The monomer–dimer gas on a three-dimensional net with coordination 4

The infinite net has sites A, B, C and D in each cell (r₁,r₂,r₃). The bonds are A–B, A–C, A–C(0,−1,0), A–D(0,0,−1), B–C, B–D(−1,0,0), B–D(−1,0,−1), C–D and their translates, where a bare letter means cell 0. Dimers cover bonds, no two sharing a site, with activity z = 1/4. Bound the pressure p = lim (ln Z)/N per site.

Bounds are rounded outwards (lower ones down, upper ones up). Gaps and percentages come from the printed numbers.

By Heilmann–Lieb the matching polynomial's roots are real, with squares x ≤ 4(4 − 1) = 12. So p is the mean of g(x) = ½ ln(1 + (1/4)x), whose derivatives alternate in sign. By Godsil, ⟨xᵏ⟩ counts closed walks of length 2k on the tree of self-avoiding paths.

From A or C, the paths of 1, 2, … steps number 4, 12, 34, 100, 290, and the closed walks of 2, 4, … steps 4, 4² + 4×3 = 28, 4³ + 2×4×12 + 4×3² + 34 = 230, then 2046 and 19112.
From B, the paths of 1, 2, … steps number 4, 12, 34, 102, 288, and the closed walks of 2, 4, … steps 4, 4² + 4×3 = 28, 4³ + 2×4×12 + 4×3² + 34 = 230, then 2048 and 19160.
From D, the paths of 1, 2, … steps number 4, 12, 36, 100, 292, and the closed walks of 2, 4, … steps 4, 4² + 4×3 = 28, 4³ + 2×4×12 + 4×3² + 36 = 232, then 2084 and 19632.
With one ring of 3 bonds per cell, the mean first departs from that on the tree of all non-reversing paths at k = 3: 232 − 6×1/4 = 461/2.

For k = 0, 1, …, the moments mₖ = ⟨xᵏ⟩ begin 1, 4, 28, 461/2, 2056, 19254, 372695/2, 1847059. The means of (12 − x)xᵏ begin 8, 20, 211/2, 710, 5418, 89401/2.

A Gauss, Radau or Lobatto rule replaces the spectrum by a few weighted nodes with the same moments up to order K, fixing none, one or both ends of x's range as nodes. The others are the roots of a polynomial that is orthogonal under the weight which vanishes at those ends. The rule integrates a Hermite interpolant of g, whose remainder has one sign, so rules with a node at 0 give lower bounds and the others upper bounds.
K = 1: Lobatto gives (2/3) g(0) + (1/3) g(12), so p ≥ 0.231.
   Gauss gives g(4), so p ≤ 0.347.
K = 2: Radau gives (3/7) g(0) + (4/7) g(7), so p ≥ 0.289.
   Radau gives (16/19) g(5/2) + (3/19) g(12) ≈ 0.2044 + 0.1094, so p ≤ 0.314.
K = 3: Lobatto gives (74/211) g(0) + 0.56379 g(211/40) + (23/269) g(12) ≈ 0 + 0.23708 + 0.05927, so p ≥ 0.2963.
   Gauss, from the roots of 8x² − 79x + 92, gives 0.6306 g((79 − √3297)/16) + 0.36938 g((79 + √3297)/16) ≈ 0.09162 + 0.21083, so p ≤ 0.3025.
K = 4: Radau, from the roots of 184x² − 2360x + 5917, gives 0.2753 g(0) + 0.47044 g(3.4181) + 0.25425 g(9.4080) ≈ 0 + 0.14528 + 0.15376, so p ≥ 0.2990.
   Radau, from the roots of 592x² − 4760x + 4093, gives 0.5444 g(0.9791) + 0.40506 g(7.0614) + 0.050557 g(12) ≈ 0.05960 + 0.20601 + 0.03504, so p ≤ 0.3007.
K = 5: Lobatto, from the roots of 12279x² − 133820x + 269996, gives 0.2404 g(0) + 0.42622 g(2.6734) + 0.301857 g(8.22487) + 0.03148 g(12) ≈ 0 + 0.10908 + 0.16861 + 0.02182, so p ≥ 0.29951.
   Gauss, from the roots of 3258x³ − 51256x² + 198272x − 108889, gives 0.44958 g(0.65571) + 0.366957 g(5.11857) + 0.18346 g(9.9581) ≈ 0.034123 + 0.151190 + 0.114641, so p ≤ 0.29996.
K = 6: Radau, from the roots of 326667x³ − 6083112x² + 31986148x − 41270545, gives 0.2025 g(0) + 0.365784 g(1.91754) + 0.2939626 g(6.384377) + 0.1377762 g(10.31984) ≈ 0 + 0.071625 + 0.140221 + 0.087857, so p ≥ 0.29970.
   Radau, from the roots of 1558005x³ − 21474276x² + 70397900x − 31075679, gives 0.40330 g(0.52114) + 0.34593 g(4.2441) + 0.23057 g(9.0179) + 0.02020 g(12) ≈ 0.02470 + 0.12509 + 0.13604 + 0.01400, so p ≤ 0.29983.

Gaps are relative to the last row's midpoint, p ≈ 0.300, and K = 9 is skipped.
K | p ≥ | p ≤ | gap/p
6 | 0.29970 | 0.29983 | 0.043%
7 | 0.299738 | 0.299775 | 0.012%
8 | 0.299753 | 0.299764 | 0.0037%
10 | 0.29975787 | 0.29975879 | 0.00031%
11 | 0.29975813 | 0.29975841 | 9.3×10⁻⁵%
These rules and 16 exact moments took 5 s. The Mayer series begins 1/2 − 7/16 + 461/768 − 257/256 ≈ −0.3411, with growing terms from the second on. At K = 8, knowing only x ≤ 24 gives p ≤ 0.299769, and having no ceiling p ≤ 0.299775, which multiply the gap by 1.5 and 2.0.

The covered share of the sites is ρ = ⟨zx/(1 + zx)⟩. Its derivatives in x alternate too, and the rules without the top node are Padé approximants. These are the first few.
ρ ≤ 4z/(1 + 4z) = 0.5000
ρ ≥ 4z/(1 + 7z) ≥ 0.3636
ρ ≤ (32z + 92z²)/(8 + 79z + 92z²) ≤ 0.4105
ρ ≥ (736z + 4288z²)/(184 + 2360z + 5917z²) ≥ 0.3951
ρ ≤ (13032z + 113800z² + 108889z³)/(3258 + 51256z + 198272z² + 108889z³) ≤ 0.4002
K = 11 gives 0.3989533 ≤ ρ ≤ 0.3989568. The Bethe approximation, which ignores rings, gives p ≈ 0.30010, and that lies 0.11% of p above the upper bound. As z → ∞, the upper rule for ½⟨ln x⟩ puts the entropy of close-packed dimers at most 0.3367 per site, where the Brègman–Kahn–Lovász bound ln(4!)/8 is 0.3973.